He⁺ in a spherical cavity with a screening cloud: Temple and Lehmann bounds

In atomic units, H = −½∇² − 2/r + 3 − 4r² acts in the 3D continuum region r < 0.5, with ψ = 0 at r = 0.5. The terms after the first two are the potential of a uniform cloud of charge −1 that fills the ball. Enclose E, the second level with ℓ = 0. Levels are counted within that sector.

Bounds, including intermediate ones, are rounded outwards (lower ones down, upper ones up). Gaps and percentages come from the printed numbers.

If E < ρ ≤ E₃, the third level, then (H − E)(H − ρ) ≥ 0. That gives Temple's E ≥ ⟨H⟩ − variance/(ρ − ⟨H⟩) whenever ⟨H⟩ < ρ. The terms 3 − 4r² are at least 2. Removing the wall at r = 0.5 lowers every level, to the Coulomb level n = 3, so E₃ ≥ −2²/(2·3²) + 2 ≥ 1.777. A share 0.11 of the kinetic energy holds −2/r above its level n = 1, −2/0.11. The other 0.89 sees the empty cavity, whose third level exceeds 177.6, so E₃ ≥ 0.89·177.6 − 2/0.11 + 2 ≥ 141.8. The tangent 2/r ≤ (3/32)/r² + 32/3 turns the empty cavity's Bessel order 1/2 into 1/4. That function's third positive zero exceeds 9.042, so E₃ ≥ 9.042²/0.5 − 32/3 + 2 ≥ 154.8. Rounding down, take ρ = 154.

Put r = ½x and write the radial function as f(x). On 0 < x < 1,
  Hf = [−2x f″ − 4f′ − (4 − 3x + x³)f]/x.
The measure is x² dx, and f needs f(1) = 0. The first four basis functions are
  f₁ = 1 − x,  Hf₁ = 7 − 3x − x² + x³
  f₂ = x − x²,  Hf₂ = −4/x + 8 + 7x − 3x² − x³ + x⁴
  f₃ = x² − x³,  Hf₃ = −12 + 20x + 7x² − 3x³ − x⁴ + x⁵
  f₄ = x³ − x⁴,  Hf₄ = −24x + 36x² + 7x³ − 3x⁴ − x⁵ + x⁶
i, j | ⟨fᵢ, fⱼ⟩ | ⟨fᵢ, Hfⱼ⟩ | ⟨Hfᵢ, Hfⱼ⟩
1, 1 | 1/30 | 89/210 | 1843/252
1, 2 | 1/60 | 41/168 | 19471/2520
2, 2 | 1/105 | 283/1260 | 103073/6930
1, 3 | 1/105 | 199/1260 | 10873/1386
2, 3 | 1/168 | 223/1260 | 420781/27720
3, 3 | 1/252 | 2183/13860 | 3323777/180180
1, 4 | 1/168 | 139/1260 | 218821/27720
2, 4 | 1/252 | 1919/13860 | 308613/20020
3, 4 | 1/360 | 3709/27720 | 1039061/51480
4, 4 | 1/495 | 1088/9009 | 149404/6435

The 2×2 secular equation 84ε² − 7172ε + 75421 = 0 has roots 12.284 and 73.098 (rounded up), so E ≤ 73.098. Lehmann's vector, which maximizes the Temple bound, is near
  f = 9f₁ − 19f₂ = 9 − 28x + 19x²,
  Hf = 76/x − 89 − 160x + 48x² + 28x³ − 19x⁴,
with ⟨H⟩ = 10063/138 ≈ 72.9 and variance 2259. Subtracting 2259/81.1 ≈ 27.9 gives E ≥ 45.0.
The 3×3 secular equation ε³ − 274.030ε² + 16913.2ε − 167826 ≈ 0 has roots 12.243, 72.371 and 189.42 (rounded up), so E ≤ 72.371. Lehmann's vector is near
  f = 4f₁ − 10f₂ + 3f₃ = 4 − 14x + 13x² − 3x³,
  Hf = 40/x − 88 − 22x + 47x² + 5x³ − 13x⁴ + 3x⁵,
with ⟨H⟩ = 59687/825 ≈ 72.3 and variance 1986. Subtracting 1986/81.7 ≈ 24.3 gives E ≥ 48.0.
The 4×4 secular equation ε⁴ − 650.6713ε³ + 118857.5ε² − 6.310214e6 ε + 6.060922e7 ≈ 0 has roots 12.243, 69.000, 188.23 and 381.21 (rounded up), so E ≤ 69.000. Lehmann's vector is near
  f = 6f₁ + f₂ − 43f₃ + 31f₄ = 6 − 5x − 44x² + 74x³ − 31x⁴,
  Hf = −4/x + 566 − 1615x + 806x² + 351x³ − 49x⁴ − 74x⁵ + 31x⁶,
with ⟨H⟩ = 3942733/57083 ≈ 69.070 and variance 27.78. Subtracting 27.78/84.93 ≈ 0.327 gives E ≥ 68.743.

More polynomials close the gap, which is given relative to Δ = E₃ − E ≈ 97.2:
functions | Ritz upper | Temple with Ritz's vector | Lehmann lower | gap/Δ | seconds
2 | 74 | 45 | 45 | 0.30 | 0.002
3 | 73 | 48 | 48 | 0.26 | 0.003
4 | 69.00 | 68.21 | 68.76 | 0.0025 | 0.005
5 | 68.98 | 68.48 | 68.80 | 0.0019 | 0.005
7 | 68.95589 | 68.95397 | 68.95522 | 6.9e-6 | 0.008
9 | 68.95585307 | 68.95585099 | 68.95585241 | 6.8e-9 | 0.01

The lower bound that each floor gives, with four functions (the last is min Hψ/ψ for a polynomial with two nodes):
floor | ρ | Lehmann
free atom | 1.777 | no bound
shared kinetic energy | 141.8 | 68.707
inverse-square tangent | 154.8 | 68.768
local energy | 166.1 | 68.809
At ρ = 154, raising the lower bound from 68.76 to 68.95585241 closes 82% of the 4-function gap.

Local-energy bounds on the lowest level at four values of ℓ:
ℓ | lower | upper
0 | 12.242 | 12.243
1 | 35.528 | 35.529
2 | 62.436 | 62.437
3 | 94.099 | 94.100
So E lies above the lowest levels of ℓ = 0, 1 and 2, and below every level of ℓ = 3.